Temple's bound for He₂H₃⁶⁺ as a piece of the body-centred cubic lattice

Nuclei 1–5, of charges 1, 2, 1, 2, 1, are fixed at (0,0,2), (1,1,1), (2,2,0), (3,3,1) and (4,4,2), in units of 0.8/√3. An electron in ℝ³, at distances r₁, …, r₅ from them, has H = −½Δ − 1/r₁ − 2/r₂ − 1/r₃ − 2/r₄ − 1/r₅ in atomic units. We enclose its ground energy E from a trial function's mean ⟨H⟩ and variance σ².

Bounds are rounded outwards (lower ones down, upper ones up), and gaps come from the printed numbers. Each basis's ⟨H⟩ and Eckart's numerator are rounded up, and ρ and Eckart's denominator down.

The point group C₂v makes the sites within {1,5} and {2,4} equivalent. The distances, which the sums use unrounded, are
site | to 1 | to 2 | to 3 | to 4 | to 5 | others' charge/distance, summed | ⟨H⟩ in its 1s orbital
1 | 0 | 0.8 | 1.6 | 2.01 | 2.61 | 4.50 | −3.97
2 | 0.8 | 0 | 0.8 | 1.31 | 2.01 | 4.53 | −6.23
3 | 1.6 | 0.8 | 0 | 0.8 | 1.6 | 6.25 | −4.80

The ground state has no node, so the group leaves it unchanged, and all trial functions below are invariant too. If ρ is at most the next level of that symmetry, then ⟨(H−E)(H−ρ)⟩ ≥ 0, so E ≥ ⟨H⟩ − σ²/(ρ − ⟨H⟩) once ⟨H⟩ < ρ. Birman–Schwinger with N Sturmian shells on each of the 5 sites and a bounded tail certifies these floors under the first three such levels:
N | lowest | second | third | time
2 | −7.76 | −5.19 | −4.41 | 20 ms
4 | −7.00 | −4.13 | −3.41 | 20 ms
6 | −6.92 | −4.04 | −3.33 | 50 ms
8 | −6.90 | −4.03 | −3.32 | 0.1 s
12 | −6.89 | −4.02 | −3.31 | 3.0 s
14 | −6.879 | −4.016 | −3.308 | 7.4 s
So take ρ = −4.02.

As a first trial function u, add up
−e^(−0.5rᵢ²) + e^(−15rᵢ²) for i = 1,5;
3e^(−0.5rᵢ²) + 10e^(−2.5rᵢ²) + 6e^(−15rᵢ²) for i = 2,4;
−e^(−0.5r₃²) + 6e^(−2.5r₃²) + 2e^(−15r₃²).
With T = −½Δ and V = T − H, normalized u has ⟨T⟩ = 2.16, ⟨V⟩ = 8.96, ‖Tu‖² = 15.33, 2⟨Tu,Vu⟩ = 61.51 and ⟨V²⟩ = 96.60. So ⟨H⟩ is in [−6.80, −6.79] and σ² = ‖Hu‖² − ⟨H⟩² ≈ 15.33 − 61.51 + 96.60 − 46.16, from unrounded integrals, is at most 4.26, which gives E ≥ −6.80 − 4.26/2.77 ≥ −8.34.

Now give each site Gaussians with exponents 0.12×2.5ʲ, j = 0–31 for s, 1–10 for p, 1–6 for d and 2–4 for f, and keep their combinations of that symmetry; the interval integrals take 7.3 s. Temple uses the Ritz vector, and Lehmann's bound is Temple's maximized over the basis, which grows in j or in angular momentum, whichever gives the smaller σ². The split is the percentage of σ² within 0.05 of a site, from 0.05 to 0.5, and beyond 0.5 (uncertified).
basis | size | ⟨H⟩ | σ² ≤ | split | Temple | Lehmann | its gap/(−E)
s, j≤3 | 12 | −6.659 | 6.21 | 36/53/11 | −9.02 | −8.42 | 26%
s, j≤6 | 21 | −6.831 | 3.60 | 79/17/4 | −8.12 | −7.78 | 14%
s, j≤10 | 33 | −6.836 | 0.935 | 67/18/15 | −7.17 | −7.13 | 4.3%
s, j≤15 | 48 | −6.836 | 0.368 | 19/44/37 | −6.97 | −6.95 | 1.7%
sp, j≤15 | 98 | −6.8732 | 0.0892 | 74/14/12 | −6.905 | −6.903 | 0.43%
sp, j≤20 | 113 | −6.87327 | 0.0306 | 25/39/36 | −6.8840 | −6.8827 | 0.14%
spd, j≤20 | 161 | −6.87438 | 0.00754 | 88/5/7 | −6.8771 | −6.8770 | 0.038%
spd, j≤25 | 176 | −6.874384 | 0.00158 | 44/22/34 | −6.87494 | −6.87489 | 0.0074%
spdf, j≤25 | 206 | −6.874406 | 0.000869 | 79/12/9 | −6.87472 | −6.87470 | 0.0043%
spdf, j≤31 | 224 | −6.8744061 | 0.000237 | 22/45/33 | −6.874490 | −6.874480 | 0.0011%
In the last row Temple's bound is 0.000237/2.85 ≈ 8.3×10⁻⁵ under ⟨H⟩, and beats the Sturmian floor −6.879.

Raising the top exponent from 1.1×10⁷ to 1.1×10⁹ divides σ² by 4.8 and lifts Temple's bound by 0.0022, while the unrounded ⟨H⟩ moves by less than 10⁻⁹. A missing cusp costs variance in proportion to (charge × ψ)² at the site. The best ψ has |ψ| = 0.23 at {1,5}, |ψ| = 1.2 at {2,4} and |ψ| = 0.78 at {3}, which, counting every site, predicts shares of 1%, 94% and 5%; within 0.05 of the sites, the row spd, j≤20 has 1%, 94% and 5%.

Leaving out some of the 224 functions moves the two unrounded bounds as follows:
left out | ⟨H⟩ rises by | Lehmann falls by
j>10 | 2.1×10⁻⁵ | 0.19
exponents up to 0.3 | 9.3×10⁻⁶ | 2.5×10⁻⁵
p | 0.00098 | 0.0098
d | 0.00084 | 0.0048
f | 2.2×10⁻⁵ | 0.00019
those on {1,5} | 0.0014 | 0.0018
those on {2,4} | 0.12 | 0.80
those on {3} | 0.0067 | 0.0078

With ρ = −5.19 from N = 2, Temple's last gap would be 0.00014 in place of 8.3×10⁻⁵. Ignoring symmetry, ρ couldn't exceed the first excited level, about −5.61 (uncertified), which would widen the gap at least 2.2-fold. Lehmann's method with two levels under ρ = −3.31 gives E ≥ −6.874465. Its floor for the second level of this symmetry, with the second Ritz value, puts that level in [−4.01421, −4.01395], which is [2.86019, 2.86052] above E. By Eckart's inequality, at most (⟨H⟩ − E)/(ρ − E) ≤ 5.9×10⁻⁵/2.85 ≤ 2.1×10⁻⁵ of the last Ritz vector's squared norm lies outside the true state. Altogether −6.874465 ≤ E ≤ −6.8744061.